Which solvable potential comes closest to the attractive Hellmann potential?

In the continuum in three dimensions, H = −½∇² + V(r) in atomic units, with V(r) = −(1 + 4e^(−2r))/r. With n radial nodes, bound the levels (n = 0, ℓ = 0), (n = 0, ℓ = 1), (n = 1, ℓ = 0) and (n = 2, ℓ = 0) by pointwise comparison with solvable potentials. Errors, in brackets, are relative to the binding energy.

Bounds are rounded outwards (lower ones down, upper ones up). Errors and the gap come from the printed numbers.

Let U be V plus the centrifugal term. If U − W ≥ c everywhere, min–max puts each level above c plus W's level, and U − W ≤ c puts it below. Each c is proved in interval arithmetic, for rounded parameters. Only some of the forms tried are listed. On each side the last is the best, leaving aside any that barely improves on a simpler one. Errors are measured from the middle of the node count's interval.

For n = 0, ℓ = 0, U = −(1 + 4e^(−2r))/r, and a validated node count gives −6.4494 < E < −6.4493.
- The Kratzer form, W = ½[s(s − 1)/r² − b/r], has the level ½[−b²/(2n + 2s)²]. With s = 0.88 and b = 7.51: W = −0.0528/r² − 3.755/r and U − W ≥ 0, tightest at r ≈ 0.089 and ∞. Adding ½[−(7.51/1.76)²] ≈ −9.104 gives E ≥ −9.11 (41%).
- The Eckart form, W = ½[s(s − 1)α²/sinh²(αr) − bα coth(αr)], has the level ½[−b²/(2n + 2s)² − α²(n + s)²] if b > 2α(n + s)². With α = 1.8, s = 1 and b = 10: W = −9 coth(1.8r) and U − W ≥ 7.5941, tightest at r ≈ 0.37. Adding ½[−(10/2)² − 1.8²] ≈ −14.1200 gives E ≥ −6.526 (1.2%).
- Coulomb, with s = 1 and b = 9.47: W = −4.735/r and U − W ≤ 5.271, tightest at r ≈ 0.21. Adding ½[−(9.47/2)²] ≈ −11.210 gives E ≤ −5.93 (8.1%).
- Eckart, with α = 1.3, s = 1 and b = 9.7: W = −6.305 coth(1.3r) and U − W ≤ 6.39, tightest at r ≈ 0.21. Adding ½[−(9.7/2)² − 1.3²] ≈ −12.606 gives E ≤ −6.21 (3.7%).
- From above, the search found no gain from moving s away from 1 in the Coulomb form.
The gap is 4.9%. This is how far the two best curves lie from U:
r | 0.06 | 0.14 | 0.29 | 0.52 | 0.85
probability inside r | 2% | 15% | 50% | 85% | 98%
Eckart, below | 0.268 | 0.136 | 0.015 | 0.036 | 0.255
Eckart, above | 1.187 | 0.102 | 0.052 | 0.326 | 0.567

For n = 0, ℓ = 1, U = −(1 + 4e^(−2r))/r + 1/r², and a validated node count gives −0.1570 < E < −0.1569.
- Kratzer, with s = 1.02 and b = 1.07: W = 0.0102/r² − 0.535/r and U − W ≥ −0.0549, tightest at r ≈ 0.70 and 4.2. Adding ½[−(1.07/2.04)²] ≈ −0.1376 gives E ≥ −0.193 (23%).
- Eckart, with α = 0.32, s = 1.16 and b = 1.47: W = 0.00950272/sinh²(0.32r) − 0.2352 coth(0.32r) and U − W ≥ 0.081, tightest at r ≈ 0.65 and 3.4. Adding ½[−(1.47/2.32)² − 0.3712²] ≈ −0.2696 gives E ≥ −0.189 (20%).
- The oscillator form, W = ½[s(s − 1)/r² + b²r²], has the level ½[b(4n + 2s + 1)]. With s = 2 and b = 0.0645: W = 1/r² + 0.002080125r² and U − W ≤ −0.2412, tightest at r ≈ 6.2. Adding ½[0.0645·5] ≈ 0.1613 gives E ≤ −0.079 (50%).
- Coulomb, with s = 2 and b = 2.03: W = 1/r² − 1.015/r and U − W ≤ 0.0035, tightest at r ≈ 3.9. Adding ½[−(2.03/4)²] ≈ −0.1288 gives E ≤ −0.125 (20%).

For n = 1, ℓ = 0, U = −(1 + 4e^(−2r))/r, and a validated node count gives −0.3293 < E < −0.3292.
- Eckart, with α = 1, s = 0.95 and b = 8.87: W = −0.02375/sinh²(r) − 4.435 coth(r) and U − W ≥ 4.0656, tightest at r ≈ 2.0. Adding ½[−(8.87/3.9)² − 1.95²] ≈ −4.487604 gives E ≥ −0.423 (28%).
- Coulomb, with s = 1 and b = 2.03: W = −1.015/r and U − W ≤ 0.0035, tightest at r ≈ 3.9. Adding ½[−(2.03/4)²] ≈ −0.1288 gives E ≤ −0.125 (62%).

For n = 2, ℓ = 0, U = −(1 + 4e^(−2r))/r, and a validated node count gives −0.09788 < E < −0.09787.
- Eckart, with α = 0.42, s = 0.84 and b = 7.51: W = −0.01185408/sinh²(0.42r) − 1.5771 coth(0.42r) and U − W ≥ 1.4227, tightest at r ≈ 0.12 and 5.1. Adding ½[−(7.51/5.68)² − 1.1928²] ≈ −1.58547 gives E ≥ −0.1628 (66%).
- Coulomb, with s = 1 and b = 2: W = −1/r and U − W ≤ 0, tightest at r = ∞. Adding ½[−(2/6)²] ≈ −0.05556 gives E ≤ −0.0555 (43%).

By these comparisons, the step from (n = 1, ℓ = 0) up to (n = 0, ℓ = 1) is between −0.07 and 0.30, which leaves their order open.